Ising ladder of six spins with a uniform cavity mode

With Pauli matrices X, Y, Z, and no cut-off on the quanta, whose energy is the unit,
H = h + a†a + gV(a + a†), g = 0.3,
h = 0.5(X₁ + X₂ + X₃ + X₄ + X₅ + X₆) + 0.25(Z₁Z₂ + Z₁Z₄ + Z₂Z₃ + Z₂Z₅ + Z₃Z₆ + Z₄Z₅ + Z₅Z₆),
V = Z₁ + Z₂ + Z₃ + Z₄ + Z₅ + Z₆.
Enclose the lowest energy E.

Bounds are rounded outwards (lower ones down, upper ones up). Gaps come from the printed numbers.

h has the lowest level −3.247. With |A|² = A†A, dropping |a + gV|² leaves h − 0.09V² ≥ −3.691, where
V² = 6 + 2(Z₁Z₂ + Z₁Z₃ + Z₁Z₄ + Z₁Z₅ + Z₁Z₆ + Z₂Z₃ + Z₂Z₄ + Z₂Z₅ + Z₂Z₆ + Z₃Z₄ + Z₃Z₅ + Z₃Z₆ + Z₄Z₅ + Z₄Z₆ + Z₅Z₆).
The bound ignores the commutators
C = [h, V] = −i(Y₁ + Y₂ + Y₃ + Y₄ + Y₅ + Y₆),
D = [V, C] = −2(X₁ + X₂ + X₃ + X₄ + X₅ + X₆),
C†C = 6 + 2(Y₁Y₂ + Y₁Y₃ + Y₁Y₄ + Y₁Y₅ + Y₁Y₆ + Y₂Y₃ + Y₂Y₄ + Y₂Y₅ + Y₂Y₆ + Y₃Y₄ + Y₃Y₅ + Y₃Y₆ + Y₄Y₅ + Y₄Y₆ + Y₅Y₆).

Eigenstates have ⟨[H, Va]⟩ = ⟨(C − V)a − gV²⟩ = 0. Adding cg times this and its adjoint turns the square into |a + g(1 − c)V − gcC|², and leaves h − g²[(1 + c²)V² − c(1 − c)D + c²C†C]. Its lowest level, a lower bound on E for any c, is at least −3.585 at c = 0.15, −3.571 at 0.2, −3.568 at 0.25, −3.576 at 0.3 and −3.625 at 0.4 (near the best of eleven values tried, 30 ms in all). For c = 0.25 the operator is
h − 0.095625V² + 0.016875D − 0.005625C†C = −0.6075 + 0.46625(X₁ + X₂ + X₃ + X₄ + X₅ + X₆) − 0.01125(Y₁Y₂ + Y₁Y₃ + Y₁Y₄ + Y₁Y₅ + Y₁Y₆ + Y₂Y₃ + Y₂Y₄ + Y₂Y₅ + Y₂Y₆ + Y₃Y₄ + Y₃Y₅ + Y₃Y₆ + Y₄Y₅ + Y₄Y₆ + Y₅Y₆) + 0.05875(Z₁Z₂ + Z₁Z₄ + Z₂Z₃ + Z₂Z₅ + Z₃Z₆ + Z₄Z₅ + Z₅Z₆) − 0.19125(Z₁Z₃ + Z₁Z₅ + Z₁Z₆ + Z₂Z₄ + Z₂Z₆ + Z₃Z₄ + Z₃Z₅ + Z₄Z₆).

The adiabatic bound works with the coordinate q = (a + a†)/2 instead. The zero-point energy of an oscillator of frequency κ gives a†a ≥ (1 − κ²)q² − (1 − κ)/2, and what is left can be minimized at each q. The lowest level of h + 0.6qV is concave in q, so it lies above its chords, and its slope is at most 3.6 in size. At q = 0, ±0.4, …, ±2.4 it is at least −3.247, −3.376, −3.777, −4.454, −5.372, −6.47, −7.686. With κ = 0.4 the worst piece is −3.247 − 0.3225q + 0.84q² − 0.3, at q ≈ 0.192, so E ≥ −3.578. A finer and wider grid gives −3.548 at κ = 0.4, and a coherent state at q = 0 gives E ≤ −3.246.

Ritz gives −3.373 with 1 quantum, −3.410 with 2, −3.4318 with 4 and −3.435560 with 8. From below, E ≥ x if every 64×64 pivot Fₙ = h + n − x − (n + 1)g²VFₙ₊₁⁻¹V is positive, where a completed square shows Fₙ ≥ n/2 for large n. With that and Ritz at 24 quanta, E is in [−3.4355919, −3.4355918] (0.1 s). Relative to the shift from h's level (≈ 0.189) the gaps are 135% (square), 70% (commutator) and 59% (adiabatic).

uncertified means | h | V² | D | C†C
lowest level at c = 0 | −2.99 | 7.81 | 11.38 | 4.24
at c = 0.25 | −2.94 | 8.32 | 11.28 | 3.94
Ritz state, with ⟨a†a⟩ ≈ 0.23 | −2.97 | 6.37 | 10.75 | 7.70

As g varies, with the lower bounds on the left:
g | square | commutator (c) | adiabatic (κ) | E | coherent state
0.075 | −3.267 | −3.260 (0.25) | −3.262 (0.97) | [−3.255, −3.254] | −3.246
0.15 | −3.330 | −3.300 (0.25) | −3.308 (0.88) | [−3.280, −3.279] | −3.246
0.225 | −3.452 | −3.382 (0.25) | −3.398 (0.7) | [−3.329, −3.328] | −3.246
0.3 | −3.691 | −3.568 (0.25) | −3.548 (0.4) | [−3.436, −3.435] | −3.246
0.45 | −6.080 | −6.056 (0.05) | −6.441 (0.05) | [−5.971, −5.970] | −5.948
0.6 | −11.460 | −11.452 (0.02) | −11.912 (0) | [−11.416, −11.415] | −11.406